Freezing one spin at a time: a lower bound for the dication of 1,2,4,5-tetramethylenebenzene in the Hubbard model

The neutral parent is C₁₀H₁₀, with the SMILES [CH2]C1=CC(=C)C(=C)C=C1[CH2]. Its 10 carbons, numbered in that order, have one π orbital each, and the 10 bonds are 1–2–3–4–5, 6–7, 8–9–10, 2–9, 4–6 and 6–8. The Hamiltonian is H = −t Σ hᵢⱼ + U Σ nᵢ↑nᵢ↓, where hᵢⱼ = Σσ (c†ᵢσ cⱼσ + h.c.) hops along a bond. Here t = 1 and U = 2, so energies are in units of t.

We bound E₀, the lowest energy of this finite lattice model with eight π electrons, from below using only 10×10 matrices.

Bounds are rounded outwards (lower ones down, upper ones up), unless marked “about”. Gaps and percentages come from the printed numbers.

The Hückel levels are ±2.303, ±1.618, ±1.303, ±0.618 and 0 (twice), so eight free electrons close a shell below a gap of 0.618. Minimizing the one-body part and the interaction separately gives about −11.68. From above, the best determinant found, which breaks spin symmetry with |n↑ − n↓| up to 0.37, gives −8.427 and a Lanczos vector of spin 0 over 44,100 determinants gives E₀ ≤ −9.053, a correlation energy of 0.626.

Every multiplet has a state with four electrons of each spin. Write H = H↑ + H↓, where H↑ has the up spins' one-body terms and half of the interaction. The down electrons don't move in H↑ (a Falicov–Kimball model), so its minimum is found by freezing them on four atoms, raising those by 1, and filling the lowest four levels. H↓ has the same minimum. There are 210 patterns, in 60 symmetry classes, and all were bounded in interval arithmetic in <0.01 s. These are the lowest eight and the highest two. A bond is cut if just one of its ends holds a frozen electron.

frozen on | equivalent patterns | bonds cut | moving electrons there | energy ≥
{1, 3, 5, 7} | 4 | 5 | 0.68 | −4.8543
{1, 5, 7, 8} | 4 | 5 | 0.71 | −4.8496
{1, 3, 7, 8} | 2 | 6 | 0.75 | −4.8393
{1, 3, 5, 8} | 2 | 6 | 0.77 | −4.8094
{3, 5, 7, 8} | 2 | 6 | 0.82 | −4.8046
{1, 5, 7, 10} | 1 | 4 | 0.79 | −4.7987
{1, 5, 7, 9} | 4 | 6 | 0.73 | −4.7566
{1, 5, 6, 7} | 4 | 4 | 0.72 | −4.7368
{2, 3, 4, 6} | 4 | 5 | 1.27 | −4.2830
{2, 4, 6, 9} | 1 | 8 | 1.40 | −4.1463

With {1, 3, 5, 7} frozen, the filled levels are −2.154, −1.473, −0.972 and −0.255, and the next is 0.358. Before rounding, the filled levels add up to the table's first energy, so E₀ ≥ 2×(−4.8543) = −9.7086. That closes 75% of the distance from −11.68 to the upper bound and leaves 105% of the correlation energy.

Nothing yet makes the frozen and the moving electrons share one density, as the two spins do at Sᶻ = 0 in any multiplet. Adding Σ wᵢ(nᵢ↑ − nᵢ↓) to H↑ and subtracting it from H↓ leaves H unchanged, and keeps the halves mirror images. A moving electron now pays wᵢ and a frozen one −wᵢ. The table gives mean densities per spin and atom for the pattern above, each rounded on its own, and tuned values of w, with w₁ = 0.

equivalent atoms | frozen | moving | trial state | w
1, 5, 7, 10 | 3/4 | 0.26 | 0.37 | 0
2, 4, 6, 9 | 0 | 0.57 | 0.45 | 0.15
3, 8 | 1/2 | 0.34 | 0.35 | 0.05

lowest patterns now | bonds cut | filled levels' sum ≥ | Σw over the pattern | energy ≥
{1, 4, 7, 9} | 8 | −4.2948 | 0.3 | −4.5948
{1, 4, 7, 8} | 7 | −4.3944 | 0.2 | −4.5944
{2, 3, 6, 8} | 6 | −4.1940 | 0.4 | −4.5940
{2, 3, 4, 8} | 6 | −4.1929 | 0.4 | −4.5929
{3, 5, 6, 8} | 6 | −4.3428 | 0.25 | −4.5928
{2, 5, 6, 8} | 7 | −4.2416 | 0.35 | −4.5916

So E₀ ≥ 2×(−4.5948) = −9.1896, and the gap shrinks by 79%, to 22% of the correlation energy. For other U and electron numbers N the same steps give:

U | N | a lowest pattern at w = 0 | bonds cut | E₀ ≥ | with tuned w | E₀ ≤ (determinant)
−4 | 8 | {2, 4, 6, 9} | 8 | −22.030 | −21.937 | −20.209
0.5 | 8 | {1, 3, 7, 8} | 6 | −11.068 | −10.915 | −10.853
4 | 8 | {1, 3, 5, 7} | 5 | −8.699 | −7.874 | −6.134
8 | 8 | {1, 3, 5, 7} | 5 | −7.730 | −6.844 | −4.485
16 | 8 | {1, 3, 5, 7} | 5 | −7.022 | −6.414 | −3.967
2 | 6 | {1, 5, 7} | 3 | −9.826 | −8.934 | −8.422
2 | 10 | {1, 3, 5, 6, 9} | 10 | −8.481 | −8.481 | −7.357